Two-electron density-matrix bounds for H₂SiNH₂, (5e, 5o)

The model geometry is Cs, with these bond lengths in Å: Si–N 1.74; N–H1, N–H2 1.01; Si–H3, Si–H4 1.50. Angles: H1–N–Si 121°, H3–Si–N 107°. Dihedrals: H1–N–Si–H3 47°, H2–N–Si–H3 −165°. H is the Coulomb Hamiltonian of 5 electrons in the 5 natural orbitals of a ²A′ CASSCF/def2-SVP solution, with 10 inner orbitals (8 a′, 2 a″) kept full. This finite model is defined by its integrals in double precision, and its lower bounds say nothing about the continuum.

Orbitals (Cs labels; main atomic weights):
1 (a′): σ(Si–H); H3/H4 1s 50%, Si 3s 32%
2 (a″): σ(Si–H); H3/H4 1s 59%, Si 3p 39%
3 (a′): on Si; Si 3p 65%, Si 3s 19%
4 (a′): σ*(Si–H); H3/H4 1s 42%, Si 3p 26%
5 (a″): σ*(Si–H); Si 3p 52%, H3/H4 1s 39%

The determinant Φ with occupations |22100⟩ and unpaired spins up lies at −345.5502 hartree. E is H's lowest doublet eigenvalue, in millihartree (mEh) from there, and −E will be called the correlation energy. How closely does each positivity condition bound E, and what does it forbid?

Energy bounds are rounded outwards (lower ones down, upper ones up). The gaps and percentages that follow come from the printed numbers, and are rounded up where marked ≤ and down where marked ≥.

⟨H⟩ is linear in the one- and two-electron density matrices (the moments), so its minimum under conditions that every state obeys is a lower bound, here certified in interval arithmetic. The minimizing moments are called the optimum. With annihilators a, occupations n = a†a and their total N, ⟨B†B⟩ ≥ 0 for any linear combination B of monomials aa (D), a†a† (Q) or a†a (G). For aaa (T1) or a†aa (T2), the three-electron terms cancel in ⟨B†B + BB†⟩ ≥ 0. With S_z = S = 1/2, the sum rules are ⟨X(N↑ − 3)⟩ = ⟨X(N↓ − 2)⟩ = ⟨XS₊⟩ = 0 for X = 1 or a†a. They fix 3 ↑↑, 6 ↑↓ and 1 ↓↓ electron pairs, and 1, 6 and 3 hole pairs. The 249 distinct moments fill blocks of these sizes.
operators | A′ | A″
D, Q, ΔS_z = 0 | 13 | 12
D, Q, ΔS_z = ±1 | 4 | 6
G, ΔS_z = 0 | 26 | 24
G, ΔS_z = ±1 | 13 | 12
T1, ΔS_z = ±1/2 | 24 | 26
T1, ΔS_z = ±3/2 | 4 | 6
T2, ΔS_z = ±1/2 | 87 | 88
T2, ΔS_z = ±3/2 | 24 | 26

H couples Φ by V = 116 mEh to a function with occupations |11111⟩ that lies Δ = 1865 above it, so those two alone reach about Δ/2 − √(V² + Δ²/4) = −7.2. Full CI (39 ²A′ functions) gives a state Ψ with the leading weights |22100⟩ 0.980, |11111⟩ 0.0068, |20120⟩ 0.0031, |20102⟩ 0.0027, |02120⟩ 0.0024, |11201⟩ 0.0014 and occupations 1.984, 1.977, 1.001, 0.021, 0.017. Ψ proves E ≤ −27.9758 and is numerically exact, so a lower bound's gap to that is its own slack. Among cheaper upper bounds, CISD (24 functions) gives −27.67 and CISDT (36 functions) gives −27.73, with excitations counted by orbital occupations.

In the ladder, Pauli caps each spin orbital at one electron. An eigenvalue is the least value of a condition's mean square over B with coefficients of norm 1, and the last column has those below −10⁻⁵ of the next two conditions, at each optimum.
conditions | E ≥ | gap | gap over −E | seconds | eigenvalues
D | −1278 | 1250.0242 | 4468% | 0.03 | Q −1.5, G −3.8
D+Pauli | −781 | 753.0242 | 2692% | 0.02 | Q −0.99, G −2.3
DQ | −38.86 | 10.8842 | 39% | 0.03 | G −0.060, T1 −0.029
DG | −29.265 | 1.2892 | 4.6% | 0.05 | Q −0.0053, T1 −0.0060
DQG | −28.822 | 0.8462 | 3.0% | 0.06 | T1 −0.0017, T2 −0.0024
DQG+T1 | −27.9906 | 0.0148 | 0.053% | 0.1 | T2 −0.00003
DQG+T2 | −27.9760 | 0.0002 | ≤ 0.00072% | 0.4 | –
DQG+T1+T2 | −27.9760 | 0.0002 | ≤ 0.00072% | 0.5 | –

D alone lets orbital 2 [σ(Si–H)] hold 2.48 electrons, and Pauli closes 40% of the D gap.

The D+Pauli optimum violates Q, for example on orbitals 1, 2 [σ(Si–H)]. Take B₁ = a†₂↑a†₂↓ and B₂ = a†₁↑a†₁↓.
rounded mean of | Ψ | D+Pauli
B₁†B₁ = (1−n₂↑)(1−n₂↓) = 1 − n₂↑ − n₂↓ + n₂↑n₂↓ | 0.007 | 0.476
B₂†B₂ = (1−n₁↑)(1−n₁↓) = 1 − n₁↑ − n₁↓ + n₁↑n₁↓ | 0.004 | 0.457
B₁†B₂ = a₂↓a₂↑a†₁↑a†₁↓ = a†₁↑a†₁↓a₂↓a₂↑ | 0.005 | −1.395
In the last column the cross term's size exceeds the Cauchy–Schwarz limit √(0.476×0.457) = 0.466. For B = B₁ + B₂, ⟨B†B⟩ = 0.476 + 0.457 − 2×1.395 = −1.857, against 0.021 in Ψ. In all, Q closes 99% of the D+Pauli gap. Imposing this 2×2 block alone gives E ≥ −571, or 28% of the gain from Q. All of Q on these 2 orbitals gives E ≥ −336, or 60% of that gain.

The DQ optimum violates G, for example on orbitals 1, 2 [σ(Si–H)]. Take B₁ = a†₂↑a₁↓ and B₂ = a†₁↑a₂↓.
rounded mean of | Ψ | DQ
B₁†B₁ = n₁↓(1−n₂↑) = n₁↓ − n₁↓n₂↑ | 0.007 | −0.001
B₂†B₂ = (1−n₁↑)n₂↓ = n₂↓ − n₁↑n₂↓ | 0.004 | −0.002
B₁†B₂ = a†₁↓a₂↑a†₁↑a₂↓ = −a†₁↑a†₁↓a₂↓a₂↑ | −0.005 | −0.008
The last column's −0.002 for B₂ is already impossible, and the cross term makes it worse. For B = B₁ + B₂, ⟨B†B⟩ = −0.001 − 0.002 − 2×0.008 = −0.019, against 0.001 in Ψ. In all, G closes 92% of the DQ gap. Imposing this 2×2 block alone gives E ≥ −37.08, or 18% of the gain from G. All of G on these 2 orbitals gives E ≥ −36.05, or 28% of that gain.

The DG optimum violates Q, for example on orbitals 1 [σ(Si–H)] and 4 [σ*(Si–H)]. Take B₁ = a†₄↑a†₄↓ and B₂ = a†₁↑a†₁↓.
rounded mean of | Ψ | DG
B₁†B₁ = (1−n₄↑)(1−n₄↓) = 1 − n₄↑ − n₄↓ + n₄↑n₄↓ | 0.9850 | 0.9866
B₂†B₂ = (1−n₁↑)(1−n₁↓) = 1 − n₁↑ − n₁↓ + n₁↑n₁↓ | 0.0036 | 0.0030
B₁†B₂ = a₄↓a₄↑a†₁↑a†₁↓ = a†₁↑a†₁↓a₄↓a₄↑ | −0.0492 | −0.0637
In the last column the cross term's size exceeds the Cauchy–Schwarz limit √(0.9866×0.0030) = 0.0544. For B = B₁ + 12B₂, ⟨B†B⟩ = 0.9866 + 144×0.0030 − 24×0.0637 = −0.1102, against 0.3226 in Ψ. In all, Q closes 34% of the DG gap. Imposing this 2×2 block alone gives E ≥ −29.250, or 3.4% of the gain from Q. All of Q on these 2 orbitals gives E ≥ −29.232, or 7.4% of that gain.

The DQG optimum violates T1, for example on orbitals 2 [σ(Si–H)], 3 [on Si] and 4, 5 [σ*(Si–H)]. Take B₁ = a₅↓a₃↓a₂↑ and B₂ = a₅↓a₄↓a₂↑ (braces are anticommutators).
rounded mean of | Ψ | DQG
{B₁†, B₁} = n₂↑n₃↓n₅↓ + (1−n₂↑)(1−n₃↓)(1−n₅↓) = 1 − n₂↑ − n₃↓ − n₅↓ + n₂↑n₃↓ + n₂↑n₅↓ + n₃↓n₅↓ | 0.0050 | 0.0032
{B₂†, B₂} = n₂↑n₄↓n₅↓ + (1−n₂↑)(1−n₄↓)(1−n₅↓) | 0.0019 | 0.0017
{B₁†, B₂} = [n₂↑n₅↓ − (1−n₂↑)(1−n₅↓)]a†₃↓a₄↓ = −(1 − n₂↑ − n₅↓)a†₃↓a₄↓ | −0.0030 | −0.0035
In the last column the cross term's size exceeds the Cauchy–Schwarz limit √(0.0032×0.0017) = 0.0023. For B = B₁ + B₂, ⟨B†B + BB†⟩ = 0.0032 + 0.0017 − 2×0.0035 = −0.0021, against 0.0009 in Ψ. In all, T1 closes 98% of the DQG gap. Imposing this 2×2 block alone gives E ≥ −28.755, or 8.1% of the gain from T1. All of T1 on these 4 orbitals gives E ≥ −28.694, or 15% of that gain.

The DQG optimum violates T2, for example on orbitals 1, 2 [σ(Si–H)]. For B = a†₂↑a₂↓a₁↓, {B†, B} = n₁↓(1−n₂↑)n₂↓ + (1−n₁↓)n₂↑(1−n₂↓) = n₂↑ − n₁↓n₂↑ + n₁↓n₂↓ − n₂↑n₂↓ has the mean 0.0001 in Ψ, but −0.0006 in that optimum. In all, T2 closes 99.98% of the DQG gap. Imposing this inequality alone gives E ≥ −28.811, or 1.3% of the gain from T2. All of T2 on these 2 orbitals gives E ≥ −28.811, or 1.3% of that gain.

T2 closes 99% of the DQG+T1 gap. Its eigenvalue −0.00003 at that optimum belongs to B = 0.52 a†₂↓a₅↑a₁↓ + 0.33 n₅↑a₄↑ + 0.28 a†₂↑a₅↑a₁↑ − 0.26 n₂↑a₄↑ + 0.25 n₁↓a₄↑ + …

The optima's moments, here and above, are uncertified. In this selection, n with no arrow counts both spins, and S is an orbital's spin.
rounded mean of | Ψ | DQG+T1+T2 | DQG+T1 | DQG | DQ
n₁ | 1.984 | 1.984 | 1.984 | 1.983 | 1.979
n₂ | 1.977 | 1.977 | 1.977 | 1.976 | 1.976
n₃ | 1.001 | 1.001 | 1.001 | 1.002 | 1.002
n₄ | 0.021 | 0.021 | 0.021 | 0.021 | 0.022
n₅ | 0.017 | 0.017 | 0.017 | 0.018 | 0.022
a†₄↑a†₄↓a₂↓a₂↑ | −0.055 | −0.055 | −0.055 | −0.053 | −0.058
a†₅↑a†₅↓a₂↓a₂↑ | −0.052 | −0.052 | −0.052 | −0.057 | −0.078
a†₄↑a†₄↓a₁↓a₁↑ | −0.049 | −0.049 | −0.049 | −0.059 | −0.075
S₁·S₂ | −0.006 | −0.006 | −0.006 | −0.005 | −0.004
S₄·S₅ | −0.006 | −0.006 | −0.006 | −0.005 | −0.004

So −27.9760 ≤ E ≤ −27.9758. CISD provably holds at least 27.67/28.822 ≥ 96.0% of the correlation energy by DQG, and 27.67/27.9760 ≥ 98.9% by DQG+T1+T2.